Casimir bounds for a Heisenberg magnet on an infinite orthogonal-dimer chain

Site i has spin sᵢ and spin vector Sᵢ (ħ = 1). H is the sum of h over all shifts of the site numbers by multiples of 4. Enclose the ground-state energy per cell, e₀, for
  (a) h = 3S₁·S₂ + 3S₁·S₃ + S₂·S₃ + S₂·S₄ + S₃·S₄ + S₄·S₅, with all spins 1
  (b) h = S₁·S₂ + S₁·S₃ + S₂·S₃ + S₂·S₄ + S₃·S₄ + S₄·S₅, with all spins 1/2
  (c) h = 2S₁·S₂ + 2S₁·S₃ − S₂·S₃ − S₂·S₄ − S₃·S₄ − S₄·S₅, with all spins 1/2

Bounds are rounded outwards (lower ones down, upper ones up). Percentages come from the rounded numbers as printed.

(a) Giving each term its own lowest eigenvalue, e₀ ≥ −20. Larger blocks can do better, and the addition of angular momenta solves some of them. Translates of a term count as the same term.

If the spins of two groups of sites add up to p ≥ q, the scalar product of their spin vectors is at least −q(p + 1). Allowing stars (a site with some of its neighbours), write h as the sum of the left sides in
  S₁·(S₂ + S₃) ≥ −1·3 = −3
  S₅·(S₄ + S₆ + S₇) ≥ −1·4 = −4
  S₂·(S₁ + S₄) ≥ −3
  S₃·(S₁ + S₂ + S₄) ≥ −4
The shared terms add up: 1 + 1 + 1 = 3 for S₁·S₂, S₁·S₃. So e₀ ≥ −14.

Over all pairs of a group with total spin S, Σ Sᵢ·Sⱼ = [S(S+1) − Σ sᵢ(sᵢ+1)]/2. Allowing fully connected groups, write h as the sum of the left sides in
  2S₁·(S₂ + S₃) ≥ −2·1·3 = −6
  S₅·(S₄ + S₆ + S₇) ≥ −4
  S₂·S₃ + S₂·S₄ + S₃·S₄ ≥ (0 − 3·2)/2 = −3
Here 2 + 1 = 3 for S₁·S₂, S₁·S₃. So e₀ ≥ −13. Allowing bipartite blocks (two groups with every bond between them) gains nothing.

For an upper bound, take the state, repeated every four sites, with
  S₁ + S₄ (spin 2) and S₂ + S₃ (spin 2) coupled to spin 0, with scalar product −6
In a group of sites at its largest spin p, Sᵢ acts as sᵢ/p times the group's spin, and an inner bond gives sᵢsⱼ. A bond between separate factors of the state gives ⟨Sᵢᶻ⟩⟨Sⱼᶻ⟩. This gives ⟨h⟩ = 3·(−3/2) + 3·(−3/2) + 1 − 3/2 − 3/2 = −11.

Hence −13 ≤ e₀ ≤ −11, a gap of 18% of the trial energy's depth below the spectrum's mean (at 0). A ring of 8 sites gives −11.415 (uncertified).

(b) Term by term, e₀ ≥ −9/2.

Allowing stars, write h as the sum of the left sides in
  (1/2)S₅·(S₄ + S₆ + S₇) ≥ −(1/2)·(1/2)·(5/2) = −5/8
  (1/2)S₂·(S₁ + S₃ + S₄) ≥ −5/8
  (1/2)S₃·(S₁ + S₂ + S₄) ≥ −5/8
  (1/2)S₄·(S₂ + S₃ + S₅) ≥ −5/8
Here 1/2 + 1/2 = 1 for S₄·S₅, S₁·S₂, S₁·S₃, S₂·S₃, S₂·S₄, S₃·S₄. So e₀ ≥ −5/2 = −2.5.

Allowing fully connected groups, write h as the sum of the left sides in
  S₅·(S₄ + S₆ + S₇) ≥ −(1/2)·(5/2) = −5/4
  S₂·S₃ + S₂·S₄ + S₃·S₄ ≥ (3/4 − 3·(3/4))/2 = −3/4
So e₀ ≥ −2. Allowing bipartite blocks gains nothing.

For an upper bound, take the state, repeated every four sites, with
  S₂ + S₃ (spin 1) and S₁ + S₄ (spin 1) coupled to spin 0, with scalar product −2
This gives ⟨h⟩ = −1/2 − 1/2 + 1/4 − 1/2 − 1/2 = −7/4 = −1.75.

Hence −2 ≤ e₀ ≤ −1.75, a gap of 14% of the trial energy's depth below the spectrum's mean (at 0). A ring of 12 sites gives −1.836.

(c) Term by term, e₀ ≥ −4.

Allowing stars, write h as the sum of the left sides in
  −S₂·S₃ ≥ −1/4
  −S₂·S₄ ≥ −1/4
  −S₃·S₄ ≥ −1/4
  −S₄·S₅ ≥ −1/4
  2S₁·(S₂ + S₃) ≥ −2·(1/2)·2 = −2
So e₀ ≥ −3. Allowing fully connected groups gains nothing. Allowing bipartite blocks gains nothing.

For an upper bound, take the state, repeated every eight sites, with
  S₂ + S₃ (spin 1) and S₁ coupled to spin 1/2 down, with scalar product −1 and ⟨S₁ᶻ⟩ = 1/6, ⟨S₂ᶻ⟩ = ⟨S₃ᶻ⟩ = −1/3
  S₆ + S₇ (spin 1) and S₅ coupled to spin 1/2 up, with scalar product −1 and ⟨S₅ᶻ⟩ = −1/6, ⟨S₆ᶻ⟩ = ⟨S₇ᶻ⟩ = 1/3
  S₄ᶻ = −1/2, S₈ᶻ = 1/2
The moments follow from a rule: if spins p and q are coupled to total spin S with Sᶻ = S, the first has the mean z component [S(S+1) + p(p+1) − q(q+1)]/(2S + 2). Two cells give e₀ ≤ [2·(−1/2) + 2·(−1/2) − 1/4 − (−1/3)·(−1/2) − (−1/3)·(−1/2) − (−1/2)·(−1/6) + 2·(−1/2) + 2·(−1/2) − 1/4 − (1/3)·(1/2) − (1/3)·(1/2) − (1/2)·(1/6)]/2 = −8/3 ≤ −2.6666.

Hence −3 ≤ e₀ ≤ −2.6666, a gap of 13% of the trial energy's depth below the spectrum's mean (at 0). A ring of 12 sites gives −2.787.